Glauber dynamics of the Ising antiferromagnet on the ruby lattice 3.4.6.4

Every site of the ruby lattice 3.4.6.4 (each site has 2 hexagon bonds and 2 triangle bonds) has a spin + or −. A configuration's weight has a factor 2/3 per bond with equal spins. At rate 1 each site is redrawn given the rest. Bound the generator's least nonzero decay rate Δ, for all large periodic systems whose sides are multiples of 6 cells.

All bounds and ranges are rounded outwards (lower limits down, upper ones up). The percentage width comes from the printed bounds.

Dobrushin's bound. A one-site difference between two coupled copies heals at rate 1. It spreads to a neighbour no faster than its influence, the total variation by which it changes that neighbour's law. So Δ ≥ 1 − Σ influence. Throughout, outside neighbours are treated as independent, even if shared or adjacent, which only adds cases. A site's law, as one neighbour (the partner) changes, with one row for each value of its odds:
other neighbours | odds +:− without the partner | P(+) if the partner is +, − | influence
hexagon bond:
hexagon +, triangle ++ | 8:27 | 16/97, 4/13 | 180/1261
hexagon +, triangle +− | 2:3 | 4/13, 1/2 | 5/26
hexagon +, triangle −− | 3:2 | 1/2, 9/13 | 5/26
hexagon −, triangle −− | 27:8 | 9/13, 81/97 | 180/1261
triangle bond:
hexagon ++, triangle + | 8:27 | 16/97, 4/13 | 180/1261
hexagon ++, triangle − | 2:3 | 4/13, 1/2 | 5/26
hexagon +−, triangle − | 3:2 | 1/2, 9/13 | 5/26
hexagon −−, triangle − | 27:8 | 9/13, 81/97 | 180/1261
Here 1 − (2·5/26 + 2·5/26) gives Δ ≥ 3/13.

Pairs. Minus the generator is a sum H of projectors hₓ = 1 − (conditional average over site x), which commute unless adjacent, so H² ≥ H + Σ{h,h′} over bonds. Also {h,h′} ≥ −c(h + h′), with c the two sites' maximal correlation given the rest. The largest distinct values:
bond | their odds without each other | joint weights | c²
hexagon | 2:3, 2:3 | [[4,9], [9,9]] | 45²/(13·18·13·18) = 25/676
triangle | 2:3, 2:3 | [[4,9], [9,9]] | 45²/(13·18·13·18) = 25/676
So the largest c on each bond equals the largest influence, and this gains nothing on Dobrushin.

Clusters. A semidefinite program shares the products in H² among the bonds and the connected sets of k sites, so that each set's Σb{h,h′} + Σah is ≥ 0 for every boundary. Then Δ ≥ 1 − Σa, summed over the sets that contain a site.
k | shapes | boundary cases | Δ ≥ (each a constant) | Δ ≥ (each a depends on the neighbours) | unknowns in the latter | seconds
2 | 2 | 20 | 0.230 | 0.257 | 16 | 0.03
3 | 3 | 108 | 0.423 | 0.445 | 76 | 0.2
4 | 7 | 553 | 0.431 | 0.449 | 217 | 5
Without the positive products of non-neighbours, k = 4 gives 0.448.

Upper bound. Δ ≤ ⟨H²⟩/⟨H⟩ for any test function. Take Σεₓuₓ, with u = 1, −1 on +, − and ε having phases in multiples of π/3 whose differences have mean cosine −1 on hexagon bonds and −1/2 on triangle bonds (averaging over the pattern's symmetric images gives every such bond that mean). With dₓ = hₓuₓ, the ratio is 1 + 2Σ_bonds Re(ε*ε′)⟨dd′⟩/Σ_sites |ε|²⟨d²⟩. Each average lies between its extremes over all boundary conditions of a surrounding patch:
patch | ⟨d²⟩ | ⟨dd′⟩ hexagon | ⟨dd′⟩ triangle | Δ ≤
8 sites (0.02 s) | 0.834 to 0.88 | 0.146 to 0.162 | 0.147 to 0.161 | 0.502
10 sites (0.02 s) | 0.847 to 0.874 | 0.149 to 0.159 | 0.15 to 0.157 | 0.488
14 sites (0.03 s) | 0.86 to 0.87 | 0.153 to 0.158 | 0.152 to 0.156 | 0.474
20 sites (0.7 s) | 0.864 to 0.868 | 0.155 to 0.158 | 0.1534 to 0.1545 | 0.467
Per cell, the last is 1 + (−12·0.155 − 6·0.1534)/(6·0.868). So 0.449 ≤ Δ ≤ 0.467, a width of 3.9% of the upper bound.